Shifting the density of three strictly correlated atoms on 6 sites of a simple cubic lattice

A finite lattice model has three atoms, at most one per site. The sites are A (0,0,0), B (0,1,0), C (0,2,0), D (2,0,0), E (2,1,0), F (2,2,0). The soft-core pair energy 200/(1 + r⁶/8) is rounded to w = 178, 22, 12, 3 at squared distances r² = 1, 4, 5, 8. For 0 ≤ x ≤ 0.8 the mean occupations are ρ = A 1 − x, B 0.7, C 0.4, D 0.4, E 0.2 + x, F 0.3. A plan is a mixture of configurations (lists of occupied sites) with these means, and V(x) is the least mean repulsion of any plan.

The pair energies are
    B   C  D   E   F
A 178  22 22  12   3
B     178 12  22  12
C          3  12  22
D            178  22
E                178

Lower bounds. For a potential u on the sites, let c be the least of repulsion minus summed u over the 20 configurations. Averaging over a plan gives V(x) ≥ c + Σ u_i ρ_i(x), a line of slope u_E − u_A. Each u below is optimal at the stated x, and a configuration that attains c is in brackets.
1. At x = 0, u = (204, 350, 185, 19, 18, 0) has c = 378 − 739 = −361 (ABC) and Σuρ = 534.2 − 186x, so V ≥ 173.2 − 186x.
2. At x = 0.8, u = (0, 166, 147, 147, 313, 147) has c = 46 − 460 = −414 (ACE) and Σuρ = 340.5 + 313x, so V ≥ −73.5 + 313x.
3. Lines 1 and 2 cross at x ≈ 0.49, where u = (147, 313, 147, 147, 166, 0) has c = 212 − 626 = −414 (ABE) and Σuρ = 516.9 + 19x, so V ≥ 102.9 + 19x.
4. Lines 1 and 3 cross at x ≈ 0.34, where u = (166, 313, 147, 19, 19, 0) has c = 212 − 498 = −286 (ABD) and Σuρ = 455.3 − 147x, so V ≥ 169.3 − 147x.
5. Lines 2 and 3 cross at x = 0.6, where u = (0, 166, 0, 0, 166, 0) has c = 212 − 332 = −120 (ABE) and Σuρ = 149.4 + 166x, so V ≥ 29.4 + 166x.

Upper bounds. At both ends, and wherever the highest line changes, a plan attains it:
x = 0: 0.3 ABD + 0.3 ABF + 0.2 ACE + 0.1 ABC + 0.1 ACD costs 0.3·212 + 0.3·193 + 0.2·46 + 0.1·378 + 0.1·47 = 173.2.
Lines 1 and 4, x = 3.9/39 = 0.1: 0.3 ABD + 0.3 ABF + 0.3 ACE + 0.1 BCD costs 0.3·212 + 0.3·193 + 0.3·46 + 0.1·193 = 154.6.
Lines 4 and 3, x = 66.4/166 = 0.4: 0.3 ABE + 0.3 ACE + 0.3 BDF + 0.1 BCD costs 0.3·212 + 0.3·46 + 0.3·46 + 0.1·193 = 110.5.
Lines 3 and 5, x = 73.5/147 = 0.5: 0.3 ACE + 0.3 BDF + 0.2 ABE + 0.1 BCE + 0.1 BDE costs 0.3·46 + 0.3·46 + 0.2·212 + 0.1·212 + 0.1·212 = 112.4.
Lines 5 and 2, x = 102.9/147 = 0.7: 0.3 ACE + 0.3 BDE + 0.2 BEF + 0.1 BCE + 0.1 BDF costs 0.3·46 + 0.3·212 + 0.2·212 + 0.1·212 + 0.1·46 = 145.6.
x = 0.8: 0.3 BDE + 0.3 BEF + 0.2 ACE + 0.1 BCE + 0.1 CDE costs 0.3·212 + 0.3·212 + 0.2·46 + 0.1·212 + 0.1·193 = 176.9.
Mixing neighbouring plans attains it in between, so V is exact throughout. Its greatest sag below its end-to-end chord is 64.55, and relative to that the largest gap was 48% with 2 lines and 23% with 3 or 4.

At a kink two potentials are optimal, so their difference stops a combination of counts n from fluctuating:
x | slope | in every optimal plan
0.1 | −186 → −147 | 39n(E) + 38n(DF) + n(B) = 39, and also n(BE) = 1
0.4 | −147 → 19 | 147n(E) + 128n(D) − 19n(A) = 128, and also n(AD) = 1
0.5 | 19 → 166 | n(EF) = 1
0.7 | 166 → 313 | n(AB) = 1
For any bias b between −147 and 19, V(x) − bx is least at x = 0.4.